Bounding H² instead of H: five Pauli strings on four qubits

Each site has a spin ½ with Pauli matrices X, Y, Z, and a string is a product of these. Enclose the lowest eigenvalue E₀ of
  (a) H = X₁X₃ + Z₁Z₃ − Y₁X₄ − Y₂Z₄ − Z₂Z₃Z₄
  (b) H = −4X₁X₃ + Z₁Z₃ − Y₁X₄ + Y₂Z₄ + 2Z₂Z₃Z₄
  (c) H = −2X₁X₃ + 2Z₁Z₃ − Y₁X₄ + Y₂Z₄ + 2Z₂Z₃Z₄

Bounds, including intermediate ones, are rounded outwards (lower ones down, upper ones up). Percentages come from the rounded numbers as printed.

(a) A sum Σ aP of mutually anticommuting strings squares to Σ a², so it is at least −√(Σ a²). Splitting the terms into such groups,
  −Y₁X₄ − Y₂Z₄ − Z₂Z₃Z₄ ≥ −√(1 + 1 + 1) = −√3
  X₁X₃ + Z₁Z₃ ≥ −2 (term by term)
and E₀ ≥ −2 − √3 ≥ −3.7321.

In H², only commuting pairs leave cross terms:
  2(X₁X₃)(Z₁Z₃) = −2Y₁Y₃
  2(X₁X₃)(−Y₂Z₄) = −2X₁Y₂X₃Z₄
  2(Z₁Z₃)(−Y₂Z₄) = −2Z₁Y₂Z₃Z₄
  2(Z₁Z₃)(−Z₂Z₃Z₄) = −2Z₁Z₂Z₄
So H² = 5 − 2Y₁Y₃ − 2X₁Y₂X₃Z₄ − 2Z₁Y₂Z₃Z₄ − 2Z₁Z₂Z₄.

Grouping again,
  −2Z₁Z₂Z₄ − 2Z₁Y₂Z₃Z₄ ≤ √(4 + 4) = 2√2
  −2Y₁Y₃ − 2X₁Y₂X₃Z₄ ≤ 4 (term by term)
Thus H² ≤ 9 + 2√2 and E₀ ≥ −3.4393.

Squaring once more helps. B = H² − 5 has B² = 16 − 8Z₁Y₂Z₃Z₄ − 8X₁Y₂X₃Z₄ − 8Y₁Y₃ + 8Y₁X₂X₃, where
  8Y₁X₂X₃ − 8Y₁Y₃ ≤ √(64 + 64) = 8√2
  −8X₁Y₂X₃Z₄ − 8Z₁Y₂Z₃Z₄ ≤ 16 (term by term)
so B ≤ 6.5814 and E₀ ≥ −3.4032.

For an upper bound, start from the uniform mixture with X₁X₃ = Z₁Z₃ = −1, Y₂Z₄ = 1. With c = cos θ and s = sin θ, U = exp(iθG/2) has U†PU = cP + i·sPG if P anticommutes with G. Apply U in turn for
  G = X₂Z₃, c₁ = 15/17, s₁ = −8/17
  G = X₁Z₃X₄, c₂ = 24/25, s₂ = −7/25
Only products of the fixed strings have nonzero means in the starting state, so ⟨X₁X₃⟩ = −c₁c₂ = −72/85, ⟨Z₁Z₃⟩ = −c₂ = −24/25, ⟨Y₁X₄⟩ = −s₂ = 7/25, ⟨Y₂Z₄⟩ = c₁c₂ = 72/85, ⟨Z₂Z₃Z₄⟩ = −s₁c₂ = 192/425. This gives ⟨H⟩ = −72/85 − 24/25 − 7/25 − 72/85 − 192/425 = −1439/425 ≤ −3.3858.

Hence −3.4032 ≤ E₀ ≤ −3.3858, a gap of 0.51% of the trial energy's depth below the spectrum's mean (at 0). Numerically (uncertified) E₀ ≈ −3.3871, so the lower bound has 93% of the slack.

(b) Grouping the terms,
  −4X₁X₃ − Y₁X₄ + 2Z₂Z₃Z₄ ≥ −√(16 + 1 + 4) = −√21
  Z₁Z₃ + Y₂Z₄ ≥ −2 (term by term)
and E₀ ≥ −2 − √21 ≥ −6.5826.

The cross terms are
  2(−4X₁X₃)(Z₁Z₃) = 8Y₁Y₃
  2(−4X₁X₃)(Y₂Z₄) = −8X₁Y₂X₃Z₄
  2(Z₁Z₃)(Y₂Z₄) = 2Z₁Y₂Z₃Z₄
  2(Z₁Z₃)(2Z₂Z₃Z₄) = 4Z₁Z₂Z₄
So H² = 23 + 8Y₁Y₃ − 8X₁Y₂X₃Z₄ + 2Z₁Y₂Z₃Z₄ + 4Z₁Z₂Z₄.

Grouping again,
  8Y₁Y₃ + 4Z₁Z₂Z₄ ≤ √(64 + 16) = 4√5
  −8X₁Y₂X₃Z₄ + 2Z₁Y₂Z₃Z₄ ≤ 10 (term by term)
Thus H² ≤ 33 + 4√5 and E₀ ≥ −6.4765.

Squaring once more helps. B = H² − 23 has B² = 148 + 128Z₁Y₂Z₃Z₄ − 32X₁Y₂X₃Z₄ + 32Y₁Y₃ − 64Y₁X₂X₃, where
  −64Y₁X₂X₃ + 128Z₁Y₂Z₃Z₄ ≤ √(4096 + 16384) = 64√5
  32Y₁Y₃ − 32X₁Y₂X₃Z₄ ≤ 64 (term by term)
so B ≤ 18.8444 and E₀ ≥ −6.4688.

For an upper bound, start from the uniform mixture with X₁X₃ = 1, Z₁Z₃ = Y₂Z₄ = −1. Apply U in turn for
  G = X₂Z₃, c₁ = 12/13, s₁ = −5/13
  G = Y₁Y₂Y₄, c₂ = 40/41, s₂ = 9/41
Then ⟨X₁X₃⟩ = c₁c₂ = 480/533, ⟨Z₁Z₃⟩ = −c₂ = −40/41, ⟨Y₁X₄⟩ = c₁s₂ = 108/533, ⟨Y₂Z₄⟩ = −c₁c₂ = −480/533, ⟨Z₂Z₃Z₄⟩ = s₁ = −5/13. This gives ⟨H⟩ = −4·(480/533) − 40/41 − 108/533 − 480/533 + 2·(−5/13) = −3438/533 ≤ −6.4502.

Hence −6.4688 ≤ E₀ ≤ −6.4502, a gap of 0.29% of the trial energy's depth below the spectrum's mean (at 0). Numerically E₀ ≈ −6.4630, so the upper bound has 69% of the slack.

(c) Grouping the terms,
  −2X₁X₃ − Y₁X₄ + 2Z₂Z₃Z₄ ≥ −√(4 + 1 + 4) = −3
  2Z₁Z₃ + Y₂Z₄ ≥ −3 (term by term)
and E₀ ≥ −6.

The cross terms are
  2(−2X₁X₃)(2Z₁Z₃) = 8Y₁Y₃
  2(−2X₁X₃)(Y₂Z₄) = −4X₁Y₂X₃Z₄
  2(2Z₁Z₃)(Y₂Z₄) = 4Z₁Y₂Z₃Z₄
  2(2Z₁Z₃)(2Z₂Z₃Z₄) = 8Z₁Z₂Z₄
So H² = 14 + 8Y₁Y₃ − 4X₁Y₂X₃Z₄ + 4Z₁Y₂Z₃Z₄ + 8Z₁Z₂Z₄.

Grouping again,
  8Y₁Y₃ + 8Z₁Z₂Z₄ ≤ √(64 + 64) = 8√2
  −4X₁Y₂X₃Z₄ + 4Z₁Y₂Z₃Z₄ ≤ 8 (term by term)
Thus H² ≤ 22 + 8√2 and E₀ ≥ −5.7719.

Squaring once more helps. B = H² − 14 has B² = 160 + 64Z₁Y₂Z₃Z₄ − 64X₁Y₂X₃Z₄ + 32Y₁Y₃ − 64Y₁X₂X₃, where
  −64Y₁X₂X₃ + 64Z₁Y₂Z₃Z₄ ≤ √(4096 + 4096) = 64√2
  32Y₁Y₃ − 64X₁Y₂X₃Z₄ ≤ 96 (term by term)
so B ≤ 18.6148 and E₀ ≥ −5.7110.

For an upper bound, start from the uniform mixture with X₁X₃ = 1, Z₁Z₃ = Y₂Z₄ = −1. Apply U in turn for
  G = X₂Z₃, c₁ = 4/5, s₁ = −3/5
  G = X₁Z₃X₄, c₂ = 40/41, s₂ = −9/41
Then ⟨X₁X₃⟩ = c₁c₂ = 32/41, ⟨Z₁Z₃⟩ = −c₂ = −40/41, ⟨Y₁X₄⟩ = −s₂ = 9/41, ⟨Y₂Z₄⟩ = −c₁c₂ = −32/41, ⟨Z₂Z₃Z₄⟩ = s₁c₂ = −24/41. This gives ⟨H⟩ = −2·(32/41) + 2·(−40/41) − 9/41 − 32/41 + 2·(−24/41) = −233/41 ≤ −5.6829.

Hence −5.7110 ≤ E₀ ≤ −5.6829, a gap of 0.49% of the trial energy's depth below the spectrum's mean (at 0). Numerically E₀ ≈ −5.6940, so the lower bound has 60% of the slack.